Local energies of the spin-½ XXZ bond-alternating chain

Each cell n ∈ ℤ has spins aₙ and bₙ of length ½ (ħ = 1), and

H = Σₙ [aˣₙbˣₙ + aʸₙbʸₙ + 2 aᶻₙbᶻₙ + 0.25 (bˣₙaˣₙ₊₁ + bʸₙaʸₙ₊₁) + 0.5 bᶻₙaᶻₙ₊₁].

Bound the ground-state energy per cell, e, by Barta's inequality with Jastrow functions.

Bounds are rounded outwards (lower ones down, upper ones and ⟨H⟩ up), but a fraction's decimal after ≈ is rounded to the nearest. Gaps come from the printed bounds.

Turning every aₙ by π about z leaves no positive off-diagonal element. The ground state is then nonnegative, so for any ψ > 0, e is an average of the local energy Hψ/ψ per cell over configurations, and at least its minimum. A pattern lists the sites in the order a₁, b₁, a₂, … and repeats.

For ψ = 1 the local energy is 0.625 on ↑↑, −1.25 on ↑↓, −0.3125 on ↑↑↑↓, 0.25 on ↑↑↓↓, −0.875 on ↑↓↓↑ and −1 on ↑↓↑↓↓↑, and a search of all patterns finds nothing lower than −1.25.

For ψ = Πₙ u^(2 aᶻₙbᶻₙ) v^(2 bᶻₙaᶻₙ₊₁), lowering aᶻₙ and raising bᶻₙ multiplies ψ by v^(−2bᶻₙ₋₁ + 2aᶻₙ₊₁); lowering bᶻₙ and raising aᶻₙ₊₁, by u^(−2aᶻₙ + 2bᶻₙ₊₁) (with the values before the move).

pattern | local energy | at u = 3/10, v = 7/8
↑↑ | 0.625 | 0.6250
↑↓ | −0.625 − 0.5v² − 0.125u² | −1.0191
↑↑↑↓ | −0.3125 | −0.3125
↑↑↓↓ | 0.375 − 0.125u⁻² | −1.0139
↑↓↓↑ | −0.375 − 0.5v⁻² | −1.0281

Each piece of the local energy depends on at most four consecutive spins, so a configuration is a path through overlapping words, and the lowest is a cycle. The table shows a few, including the lowest from a search of them all, the pattern ↑↓↓↑, so e ≥ −403/392 ≈ −1.0281.

A matrix-product state of bond dimension 16 gives e ≤ −1.01091. Each row below optimizes one factor for every product of z components of its type and of even degree. Distances count places in the order above. The factors printed above were simplified, so a row of the same type can do better. A gap is the distance to −1.01091 as a fraction of |e| ≈ 1.01091.

products | factors | e ≥ | gap | some lowest patterns | ⟨H⟩ in ψ | time
pairs, distance ≤ 1 | 2 | −1.023 | 1.2% | ↓↑, ↑↑↓↓, ↑↓↓↑ | −0.906 | 0.03 s
pairs, distance ≤ 2 | 4 | −1.023 | 1.2% | ↑↓, ↓↑, ↑↑↓↓ | −0.616 | 0.01 s
pairs, distance ≤ 3 | 6 | −1.0131 | 0.22% | ↑↓, ↓↑, ↑↑↓↓ | −0.944 | 0.03 s
pairs, distance ≤ 4 | 8 | −1.0128 | 0.19% | ↑↓, ↓↑, ↑↑↓↓ | −0.933 | 0.04 s
pairs, distance ≤ 5 | 10 | −1.0123 | 0.14% | ↑↓, ↓↑, ↑↑↓↓ | −0.935 | 0.1 s
pairs, distance ≤ 6 | 12 | −1.0123 | 0.14% | ↑↓, ↓↑, ↑↑↓↓ | not computed | 0.4 s
degree ≤ 4, distance ≤ 3 | 8 | −1.0122 | 0.13% | ↑↓, ↓↑, ↑↓↓↑ | −0.963 | 0.06 s
degree ≤ 4, distance ≤ 4 | 16 | −1.0122 | 0.13% | ↑↓, ↓↑, ↑↓↓↑ | −0.968 | 0.2 s

So local energies and that state give −1.0122 ≤ e ≤ −1.01091. The lower bound comes from the optimized factors of the row “degree ≤ 4, distance ≤ 3”, by a separate certificate that is not printed. For comparison, locally translation-invariant density matrices on eight spins give e ≥ −1.01110 (0.3 s), a gap of 0.00019, which is 6.8 times narrower than the 0.00129 of local energies. Altogether, with those density matrices, −1.01110 ≤ e ≤ −1.01091.